Effective mass along ∇x from the ground state's density, in a face-centred cubic lattice with space group F4̄3m

In the infinite continuum, H = −∇² + (∇²√ρ)/√ρ has ground state √ρ, where

ρ = 1 − 0.5 C₁ − 0.25 C₂ − 0.15 C₃
C₁ = cos x cos y cos z
C₂ = sin x sin y sin z
C₃ = cos 3x cos y cos z + cyclic

For small k along ∇x the lowest band is φ|k|². Bound φ = m/m*, which is also a mean-field condensate's superfluid fraction at this density. “+ cyclic” adds the two images, under x → y → z → x, of all the terms before it in its sum.

Bounds and percentage ranges are rounded outwards (lower limits down, upper ones up). Percentages come from the printed numbers.

For periodic u, the state √ρ exp(iκ(x + u)) has energy κ²J, where J = ⟨ρ|∇(x + u)|²⟩ is a mean over the cell. The best u is exact to order κ², so φ = min J. Subdividing the cell proves 0.04 ≤ ρ ≤ 1.96, so φ ≥ 0.04. By Cauchy–Schwarz, any conserved current also gives a lower bound. A uniform one gives φ ≥ 1/⟨1/ρ⟩ ≥ 0.92, and straight streamlines (Leggett) the mean of each line's harmonic mean, φ ≥ 0.93. At fixed x, ρ averages to 1, so no u(x) improves on φ ≤ 1.

Any u has a residual r = ∇·ρ∇(x + u), and correcting it would lower J by exactly ⟨r (−∇·ρ∇)⁻¹ r⟩. Replacing ρ there by its extremes puts the minimum between J − R/0.04 and J − R/1.96, where R = ⟨r (−∇²)⁻¹ r⟩. These 25 waves are needed, with −∇²f = tf:

wave | t | mean square
f₁ = cos x sin y sin z | 3 | 1/8
f₂ = sin x cos y cos z | 3 | 1/8
f₃ = sin 3x cos y cos z | 11 | 1/8
f₄ = sin x cos 3y cos z + sin x cos y cos 3z | 11 | 1/4
f₅ = sin 2x | 4 | 1/2
f₆ = sin 2x cos 2y + sin 2x cos 2z | 8 | 1/2
f₇ = sin 2y sin 2z | 8 | 1/4
f₈ = cos 2x sin 2y sin 2z | 12 | 1/8
f₉ = sin 2x cos 2y cos 2z | 12 | 1/8
f₁₀ = sin 4x | 16 | 1/2
f₁₁ = sin 4x cos 2y + sin 4x cos 2z | 20 | 1/2
f₁₂ = sin 2x cos 4y + sin 2x cos 4z | 20 | 1/2
f₁₃ = sin 4y sin 2z + sin 2y sin 4z | 20 | 1/2
f₁₄ = cos 4x sin 2y sin 2z | 24 | 1/8
f₁₅ = sin 4x cos 2y cos 2z | 24 | 1/8
f₁₆ = cos 2x sin 4y sin 2z + cos 2x sin 2y sin 4z | 24 | 1/4
f₁₇ = sin 2x cos 4y cos 2z + sin 2x cos 2y cos 4z | 24 | 1/4
f₁₈ = sin 4x cos 4y + sin 4x cos 4z | 32 | 1/2
f₁₉ = sin 6x | 36 | 1/2
f₂₀ = sin 4x cos 4y cos 2z + sin 4x cos 2y cos 4z | 36 | 1/4
f₂₁ = sin 2x cos 4y cos 4z | 36 | 1/8
f₂₂ = sin 6x cos 2y + sin 6x cos 2z | 40 | 1/2
f₂₃ = sin 2x cos 6y + sin 2x cos 6z | 40 | 1/2
f₂₄ = sin 6x cos 2y cos 2z | 44 | 1/8
f₂₅ = sin 2x cos 6y cos 2z + sin 2x cos 2y cos 6z | 44 | 1/4

∇x·∇C₁ = −f₂, ∇x·∇C₂ = f₁ and ∇x·∇C₃ = −3 f₃ − f₄. So u = 0 has r = −0.25 f₁ + 0.5 f₂ + 0.45 f₃ + 0.15 f₄ and R = 0.25²×(1/8)/3 + 0.5²×(1/8)/3 + 0.45²×(1/8)/11 + 0.15²×(1/4)/11 ≈ 0.015833, giving 0.604 ≤ φ ≤ 0.992, which gains nothing from below. Next vary u in f₁, f₂, f₃ and f₄.

−∇·(C₁∇f₁) = (1/2) f₇ + (3/4) f₈
−∇·(C₂∇f₁) = (1/4) f₅ − (1/2) f₆ + (3/4) f₉
−∇·(C₃∇f₁) = −(1/4) f₈ + (3/4) f₁₃ + f₁₄ + f₁₆
−∇·(C₁∇f₂) = (1/4) f₅ + (1/2) f₆ + (3/4) f₉
−∇·(C₂∇f₂) = (1/2) f₇ − (3/4) f₈
−∇·(C₃∇f₂) = (1/4) f₅ + (1/4) f₉ + (1/2) f₁₀ + (3/4) f₁₁ + (3/4) f₁₂ + f₁₅ + f₁₇
−∇·(C₁∇f₃) = (3/4) f₅ + f₆ + (5/4) f₉ + (3/2) f₁₀ + (7/4) f₁₁ + 2 f₁₅
−∇·(C₂∇f₃) = (5/4) f₈ − 2 f₁₄
−∇·(C₃∇f₃) = (1/2) f₆ + (3/2) f₉ + (5/4) f₁₁ + (5/4) f₁₂ + 3 f₁₅ + (3/2) f₁₇ + 2 f₁₈ + (9/4) f₁₉ + (9/4) f₂₀ + (5/2) f₂₂ + (11/4) f₂₄
−∇·(C₁∇f₄) = f₆ + (5/2) f₉ + (7/4) f₁₂ + 2 f₁₇
−∇·(C₂∇f₄) = −2 f₇ + (5/2) f₈ + (7/4) f₁₃ − 2 f₁₆
−∇·(C₃∇f₄) = (1/2) f₅ + (5/4) f₁₁ − (5/4) f₁₂ + 3 f₁₅ + (3/2) f₁₇ + 2 f₁₈ + (9/4) f₂₀ + (9/2) f₂₁ + (5/2) f₂₃ + (11/4) f₂₅

With coefficients c₁, c₂, c₃ and c₄, J = 1 + 0.0625 c₁ − 0.125 c₂ − 0.1125 c₃ − 0.075 c₄ + 0.375 c₁² + 0.375 c₂² + 1.375 c₃² + 2.75 c₄². Near its minimum, u = −0.08 f₁ + 0.17 f₂ + 0.04 f₃ + 0.01 f₄ has J ≈ 0.9842 and
r = −0.01 f₁ − 0.01 f₂ + 0.01 f₃ + 0.04 f₄ + 0.038375 f₅ + 0.0805 f₆ − 0.00375 f₇ − 0.040125 f₈ + 0.101625 f₉ + 0.04275 f₁₀ + 0.0635 f₁₁ + 0.0335 f₁₂ − 0.004625 f₁₃ − 0.032 f₁₄ + 0.088 f₁₅ − 0.017 f₁₆ + 0.04675 f₁₇ + 0.015 f₁₈ + 0.0135 f₁₉ + 0.016875 f₂₀ + 0.00675 f₂₁ + 0.015 f₂₂ + 0.00375 f₂₃ + 0.0165 f₂₄ + 0.004125 f₂₅.
Then R ≈ 0.00103 (its largest parts being 39% from f₆, 18% from f₅ and 10% from f₉), so 0.958 ≤ φ ≤ 0.984. The best u has the symmetry of ∇x·∇ρ, and all such waves up to a cutoff give:

symmetrized waves in u | J ≤ | φ ≥ | φ ≤ | width/(1 − φ) | time
9 with t ≤ 11 | 0.984 | 0.971 | 0.984 | 75% | 5 ms
23 with t ≤ 24 | 0.9830 | 0.9805 | 0.9830 | 15% | 0.9 ms
53 with t ≤ 44 | 0.98283 | 0.98219 | 0.98282 | 3.7% | 1 ms
125 with t ≤ 83 | 0.98278 | 0.98265 | 0.98278 | 0.75% | 7 ms
277 with t ≤ 147 | 0.982767 | 0.982746 | 0.982767 | 0.12% | 15 ms
569 with t ≤ 244 | 0.9827649 | 0.9827615 | 0.9827648 | 0.019% | 35 ms

So 1.0175374 ≤ m*/m ≤ 1.0175409. Second order in ρ − 1 gives 1 − 0.015833, which is provably too high, by 8.1% to 8.2% of 1 − φ.

Changing the modulation gives:

ρ | second order | certified φ
1 − 0.25 C₁ − 0.125 C₂ − 0.075 C₃ | 0.9960 | [0.9959, 0.9960]
1 − 0.25 C₂ − 0.15 C₃ | 0.9946 | [0.9945, 0.9946]
1 − 0.5 C₁ − 0.15 C₃ | 0.9868 | [0.9854, 0.9855]
1 − 0.5 C₁ − 0.25 C₂ | 0.9870 | [0.9866, 0.9867]